Stark shift of dichloroacetonitrile at 15 kV/cm

Treat dichloroacetonitrile (SMILES N#CC(Cl)Cl) as a rigid rotor with principal axes a, b and c, ignoring nuclear spin and any torsion or inversion (whose tunnelling can average away a component of a real dipole). Its calculated dipole (B3LYP/def2-SVPD) is 2.05 D along the a axis and 1.6 D along the c axis. With no angular momentum about the field, a state is a function of the field's direction n = (x, y, z) in the frame (a, b, c). In GHz, with its rounded rotational constants, a coupling of 0.5034 per D·kV/cm and L = −i n×∇ on the unit sphere,

H = 3.117 L_x² + 3.06 L_y² + 1.611 L_z² − 15.5x − 12.1z.

Bound its lowest eigenvalue E, and how well 15 kV/cm orients the dipole. All claims are about this model, not about experiment.

Bounds, including derived ones and any figure marked "at least", are rounded outwards (lower ones down, upper ones up), and the field term's minimum is rounded down. Gaps and percentages come from the printed bounds.

The field term alone gives E ≥ −19.6637. To use the kinetic energy, take Barta's bound E ≥ min Hψ/ψ with ψ = exp(k·n). The linear part of this local energy is (4.671k_x − 15.5)x + (6.177k_z − 12.1)z, when k_y = 0, and the rest is −3.117(n×k)_x² − 3.06(n×k)_y² − 1.611(n×k)_z². Cancelling the linear part, with k ≈ (3.32, 0, 1.96), proves E ≥ −45.5, worse than before. The better choice k = (1.29, 0, 0.894) has

Hψ/ψ ≈ −9.474x − 6.578z − 2.446x² + 7.058xz − 5.172y² − 5.092z².

Add 7.55(x² + y² + z² − 1), which is zero, and complete the squares:

5.104(x + 0.6914z − 0.9281)² + 2.378y² + 0.01803(z − 0.7613)² − 11.957.

Done in exact fractions, this gives E ≥ −11.96.

From above, k = (1.6, 0, 1.1) has |⟨n⟩| = coth 2|k| − 1/(2|k|) = 0.7433346, with |k| = 1.941649, and energy (0.7433346/1.941649)(2.3355·1.6² + 3.0885·1.1² − 15.5·1.6 − 12.1·1.1). Hence E ≤ −10.870.

For a convergent ladder, keep the spherical harmonics up to J, and within the rest replace the field term by its minimum, about −19.6637. That lowers H and leaves only shell J + 1 coupled; higher shells lie above 1.611(J + 2)(J + 3) − 19.6637. At J = 0 the coupled levels solve E = −15.5²/[3(−14.99 − E)] − 12.1²/[3(−13.49 − E)], the rest of shell 1 lies at −14.94, and the bound is the least of all these.

J | lower | Ritz (upper) | gap/|E| | time
0 | −21 | 0 | 192% | 5 ms
1 | −14.4 | −9.0 | 49% | 5 ms
2 | −11.12 | −10.73 | 3.6% | 5 ms
3 | −10.929 | −10.916 | 0.12% | 6 ms
4 | −10.92461 | −10.92438 | 0.0021% | 8 ms
5 | −10.924552 | −10.924548 | 3.7×10⁻⁵% | 8 ms
6 | −10.924551 | −10.924550 | 9.2×10⁻⁶% | 10 ms

So the exponentials miss E by 9.5% from below and 0.50% from above, and the ladder passes them at J = 2 and J = 3. Second-order perturbation theory, −(15.5²/4.671 + 12.1²/6.177)/3 = −25.0, is too low by at least 14. Harmonic libration about the field, with quanta 9.262 and 10.97, gives half their sum less 19.6637, or −9.55, too high by at least 1.3. Taken alone, the dipole along a gives [−8.2348, −8.2347] and the dipole along c gives [−5.1035, −5.1034]; their sum is too low by at least 2.4.

E is concave in the field, and its slope against the relative field is −√(15.5² + 12.1²)⟨cos⟩, for the angle between dipole and field. At 14.85 and 15.15 kV/cm it is at least −10.77892 and −11.07045, against at most −10.92455 midway. So (−10.77892 + 10.92455)/0.01 ≤ √(15.5² + 12.1²)⟨cos⟩ ≤ (−10.92455 + 11.07045)/0.01, and for dichloroacetonitrile ⟨cos⟩ lies in [0.7406, 0.7420]. The last Ritz state has ⟨n⟩ = (0.617, 0, 0.415), uncertified, for a dipole along (0.788, 0, 0.615). The next eigenvalue of this H, 4.671 above E without a field, lies in [−1.562653, −1.562651] by the last row's matrices, which is 9.36189 to 9.36190 above it.

Gaps and ratios use the printed bounds unless stated. Intermediate decimals and uncertified values are each rounded from full precision. The comparisons with E use the table's best bounds, which are tighter than the worked exponentials'.